A one-dimensional cluster A₂BC with contact forces

The real line holds two bosons A of mass 5, one particle B of mass 5 and one particle C of mass 3. H = Σpᵢ²/2mᵢ + Σgᵢⱼδ(xᵢ − xⱼ) over six pairs (ħ = 1), where g(AA) = −1, g(AB) = −2, g(AC) = −2 and g(BC) = −2. Is A₂BC stable, and where is the bottom E of its spectrum?

Decimal bounds, including those on the margin of stability, are rounded outwards (lower ones down, upper ones up). Percentages come from the printed bounds.

A pair of reduced mass μ has the cusp exp(−κ|x|), with κ = −μg: κ(AA) = 1 × 5/2 = 5/2, κ(AB) = 2 × 5/2 = 5, κ(AC) = 2 × 15/8 = 15/4 and κ(BC) = 2 × 15/8 = 15/4. So A₂ is bound at −½ × 5/2 × 1 = −5/4, AB is bound at −½ × 5 × 2 = −5, AC is bound at −½ × 15/4 × 2 = −15/4 and BC is bound at −½ × 15/4 × 2 = −15/4.

Hall–Post: the internal kinetic energy is the sum of the pairs' relative ones with weights (mᵢ + mⱼ)/18, and each weight divides that pair's energy. That gives E ≥ −(5/4)/(5/9) − 2 × 5/(5/9) − 2 × (15/4)/(4/9) − (15/4)/(4/9) = −729/16 = −45.5625.

Barta: E is at least the least Hψ/ψ of any positive ψ. The product ψ of the six cusps cancels every δ, and decays in each gap at the rate a = Σκ of the pairs spanning it. With vᵢ = −∂ᵢ ln ψ/mᵢ, the six orderings up to reflection have
ordering | a | v | Hψ/ψ = −Σ½mv² | probability
AABC | 45/4, 35/2, 45/4 | −9/4, −5/4, 5/4, 15/4 | −405/32 − 125/32 − 125/32 − 675/32 = −665/16 | 33/200
AACB | 45/4, 35/2, 55/4 | −9/4, −5/4, 5/4, 11/4 | −405/32 − 125/32 − 75/32 − 605/32 = −605/16 | 27/200
ABAC | 45/4, 15, 45/4 | −9/4, −3/4, 3/4, 15/4 | −405/32 − 45/32 − 45/32 − 675/32 = −585/16 | 77/400
ABCA | 45/4, 15, 45/4 | −9/4, −3/4, 5/4, 9/4 | −405/32 − 45/32 − 75/32 − 405/32 = −465/16 | 77/400
ACAB | 45/4, 15, 55/4 | −9/4, −5/4, 1/4, 11/4 | −405/32 − 75/32 − 5/32 − 605/32 = −545/16 | 63/400
BAAC | 55/4, 15, 45/4 | −11/4, −1/4, 3/4, 15/4 | −605/32 − 5/32 − 45/32 − 675/32 = −665/16 | 63/400
The least value, in AABC and BAAC, proves E ≥ −665/16 = −41.5625. The probabilities go as 1/Πa, and averaging gives E ≤ −5841/160 ≤ −36.5062.

The v need not be a gradient. Squaring ∂ᵢ + mᵢvᵢ proves E ≥ −max Σ½mv² whenever the separation speeds of two neighbours, before and after their exchange, add up to at least −2g: 2 for AA, 4 for AB, 4 for AC and 4 for BC. The optimum rounds to this, with v reversed and negated in mirror images.
ordering | v | Σ½mv²
AABC | −2.14, −1.14, 1.18, 3.52 | 36.7646
AACB | −2.21, −1.21, 1.1, 2.76 | 36.7295
ABAC | −2.37, −0.73, 0.95, 3.57 | 36.7481
ABCA | −2.54, −0.79, 1.21, 2.59 | 36.65565
ACAB | −2.48, −1.21, 0.48, 2.73 | 36.7804
BAAC | −2.6, −0.24, 0.76, 3.49 | 36.75815
In ABAC, for instance, AB has 1.64 + 2.36 = 4 with BAAC, BA has 1.68 + 2.32 = 4 with AABC and AC has 2.62 + 1.38 = 4 with ABCA. Hence E ≥ −36.7804.

For an upper bound, let the rate in a gap depend freely on the two groups that it separates: a = 11.8 for A–ABC, 13.6 for B–A₂C, 10.8 for C–A₂B, 17.1 for A₂–BC and 15.3 for AB–AC.
ordering | probability | v | Σ½mv² | contacts Σga
AABC | 0.1727 | −2.36, −1.06, 1.26, 3.6 | 40.14 | −11.8 − 34.2 − 21.6 = −67.6
AACB | 0.1371 | −2.36, −1.06, 7/6, 2.72 | 37.27 | −11.8 − 34.2 − 27.2 = −73.2
ABAC | 0.1930 | −2.36, −0.7, 0.9, 3.6 | 36.61 | −23.6 − 30.6 − 21.6 = −75.8
ABCA | 0.1766 | −2.36, −0.7, 7/6, 2.36 | 31.11 | −23.6 − 30.6 − 23.6 = −77.8
ACAB | 0.1532 | −2.36, −7/6, 0.34, 2.72 | 34.75 | −23.6 − 30.6 − 27.2 = −81.4
BAAC | 0.1674 | −2.72, −0.34, 0.9, 3.6 | 40.25 | −27.2 − 15.3 − 21.6 = −64.1
The unrounded entries give E ≤ −36.6151, and sums of 3, 8 and 24 such functions, with identical particles told apart and then symmetrized, give −36.6307, −36.6587 and −36.6627 (1.0 s).

Against E ≤ −36.6627, relative gaps are 24% for Hall–Post, 13% for Barta and 0.21% for the unrounded v, whose bound is −36.7403 (70 ms). Uncertified, the optimum's multipliers (and the trial state) give probability 0.194 (0.194) to ABAC, 0.182 (0.177) to AABC and 0.160 (0.169) to ABCA, the trial state's three likeliest orderings, while ⟨δ⟩ is 6.00 (6.14) for AA, 7.32 (7.32) for AB, 6.30 (6.26) for AC and 6.50 (6.46) for BC.

The same bound on the fragments gives thresholds of at least −16.6377 for A + ABC, at least −14.3640 for C + A₂B, at least −11.5139 for B + A₂C, −35/4 for AB + AC and −5 for A₂ + BC. So A₂BC is stable, by at least 20.0250, or about 55% of |E|.